Temple and Lehmann bounds for the Deutsch potential in the g wave

In the continuum in three dimensions, H = −½∇² + V(r) in atomic units, with V(r) = −(1 − e^(−0.02r))/r. Bound the lowest level E with ℓ = 4, using N-term polynomials in r times r⁵ e^(−0.08r) or in r² times r⁵ e^(−0.0005r²) as reduced radial functions. Errors are relative to the binding energy.

Bounds are rounded outwards (lower ones down, upper ones up), and Temple's parameter ρ is rounded down. Errors and the gap come from the printed numbers.

Temple's bound, E ≥ ⟨H⟩ − σ²/(ρ − ⟨H⟩) with σ² = ⟨H²⟩ − ⟨H⟩², follows from (H − E)(H − ρ) ≥ 0. It needs a ρ above ⟨H⟩ and no higher than the rest of this sector's spectrum. Interval arithmetic shows V + 10/r² ≥ −0.0045577 + 0.000748/sinh²(0.01r) − 0.0086995 sech²(0.01r). That Pöschl–Teller potential, a constant plus ½[α²s(s − 1)/sinh²(αr) − α²b(b + 1) sech²(αr)] with α = 0.01, s = 4.4 and b = 12.7, adds ½[−α²(b − s − 2n)²] to that constant for n nodes. It therefore has its second level at −0.0045577 + ½[−(0.01·6.3)²] ≈ −0.006542, so take ρ = −0.00655. For reference, node counting gives −0.00795766391 < E < −0.00795766390. The tables give the N-term Ritz upper bound, that state's variance and Temple bound, and Lehmann's lower bound. Brackets give errors from the middle of the node count's interval.

For u = r⁵ e^(−0.08r), Hu/u = −0.6/r − 0.0032 + e^(−0.02r)/r. ⟨1/r⟩ = 2/125 = 0.016 and ⟨e^(−0.02r)/r⟩ ≈ 0.0049271384, so ⟨H⟩ ≈ −0.0078728616. The square is 0.36/r² + 0.00384/r + 0.00001024 − 1.2e^(−0.02r)/r² − 0.0064e^(−0.02r)/r + e^(−0.04r)/r², so ⟨H²⟩ ≈ 0.00010240000 + 0.00006144000 + 0.00001024000 − 0.00011825132 − 0.00003153369 + 0.00003817749 ≈ 0.00006247248 and σ² ≈ 4.9053×10⁻⁷. Temple subtracts (4.9053×10⁻⁷)/0.0013229 ≈ 0.0003708.
With u normalized and ru added, the matrices of 1, H and H² are S ≈ [[1, 68.75], [68.75, 5156.25]], H ≈ [[−0.00787286, −0.54627], [−0.54627, −40.5221]] and G ≈ [[0.0000624725, 0.00434434], [0.00434434, 0.319201]]. From the unrounded entries, Ritz's equation is λ² + 0.0139738λ + 0.0000479734 ≈ 0. Lehmann's bound, the best Temple bound in the span, is the root below ρ of det(G − ρH − λ(H − ρS)), here λ² + 0.00826780λ + 2.38763×10⁻⁶ ≈ 0.
N | Ritz | its σ² | its Temple bound | Lehmann
1 | −0.007872 (1.1%) | 4.91×10⁻⁷ | −0.00825 (3.7%) | −0.00825 (3.7%)
2 | −0.007905 (0.66%) | 2.08×10⁻⁷ | −0.00806 (1.3%) | −0.007969 (0.14%)
3 | −0.0079552 (0.031%) | 1.47×10⁻⁸ | −0.0079657 (0.10%) | −0.0079628 (0.065%)
4 | −0.0079559 (0.022%) | 2.16×10⁻⁸ | −0.007972 (0.18%) | −0.0079605 (0.036%)
6 | −0.007957645 (0.00024%) | 2.00×10⁻¹⁰ | −0.00795779 (0.0016%) | −0.00795778 (0.0015%)
8 | −0.0079576592 (0.000059%) | 8.37×10⁻¹¹ | −0.007957719 (0.00069%) | −0.007957691 (0.00034%)
At N = 8 (40 ms), the Ritz state's innermost 1% of probability carries 71% of σ², and its outermost 1% carries 12%. The node count's ρ = −0.00652 would take Lehmann's bound to −0.007957689 (0.00032%).

For u = r⁵ e^(−0.0005r²), Hu/u = −1/r + 0.0055 − 0.0000005r² + e^(−0.02r)/r. ⟨1/r⟩ = 64√10/(7875√π) ≈ 0.01449954837, ⟨r²⟩ = 5500 and ⟨e^(−0.02r)/r⟩ ≈ 0.003827677042, so ⟨H⟩ ≈ −0.00792187133. The square is 1/r² − 0.011/r + 0.00003025 + 0.000001r − 0.0000000055r² + 0.00000000000025r⁴ − 2e^(−0.02r)/r² + 0.011e^(−0.02r)/r − 0.000001r e^(−0.02r) + e^(−0.04r)/r², so ⟨H²⟩ ≈ 0.00022222222 − 0.00015949503 + 0.00003025000 + 0.00007249774 − 0.00003025000 + 0.00000893750 − 0.00012636086 + 0.00004210445 − 0.00001667803 + 0.00001964580 ≈ 0.00006287379 and σ² ≈ 1.1774×10⁻⁷. Temple subtracts (1.1774×10⁻⁷)/0.0013719 ≈ 0.00008582.
Adding r²u gives S ≈ [[1, 5500], [5500, 3.57500×10⁷]], H ≈ [[−0.00792187, −43.4447], [−43.4447, −273220]] and G ≈ [[0.0000628738, 0.344016], [0.344016, 2106.27]]. From the unrounded entries, Ritz's equation is λ² + 0.0142791λ + 0.0000503582 ≈ 0. Lehmann's is λ² + 0.0127428λ + 0.0000379183 ≈ 0.
N | Ritz | its σ² | its Temple bound | Lehmann
1 | −0.007921 (0.46%) | 1.18×10⁻⁷ | −0.008008 (0.63%) | −0.008008 (0.63%)
2 | −0.0079237 (0.43%) | 1.15×10⁻⁷ | −0.008008 (0.63%) | −0.008008 (0.63%)
3 | −0.0079544 (0.041%) | 2.15×10⁻⁸ | −0.007970 (0.16%) | −0.0079659 (0.10%)
4 | −0.00795546 (0.028%) | 1.54×10⁻⁸ | −0.0079665 (0.11%) | −0.0079653 (0.096%)
6 | −0.007957426 (0.0030%) | 2.64×10⁻⁹ | −0.0079594 (0.022%) | −0.0079592 (0.019%)
8 | −0.007957625 (0.00049%) | 5.97×10⁻¹⁰ | −0.00795805 (0.0049%) | −0.00795803 (0.0046%)
At N = 8 (1.1 s), the Ritz state's innermost 1% of probability carries 48% of σ², and its outermost 1% carries 10%.

With ρ = −0.00655, the tables give at best −0.007957691 ≤ E ≤ −0.0079576592, a gap of 0.00040%.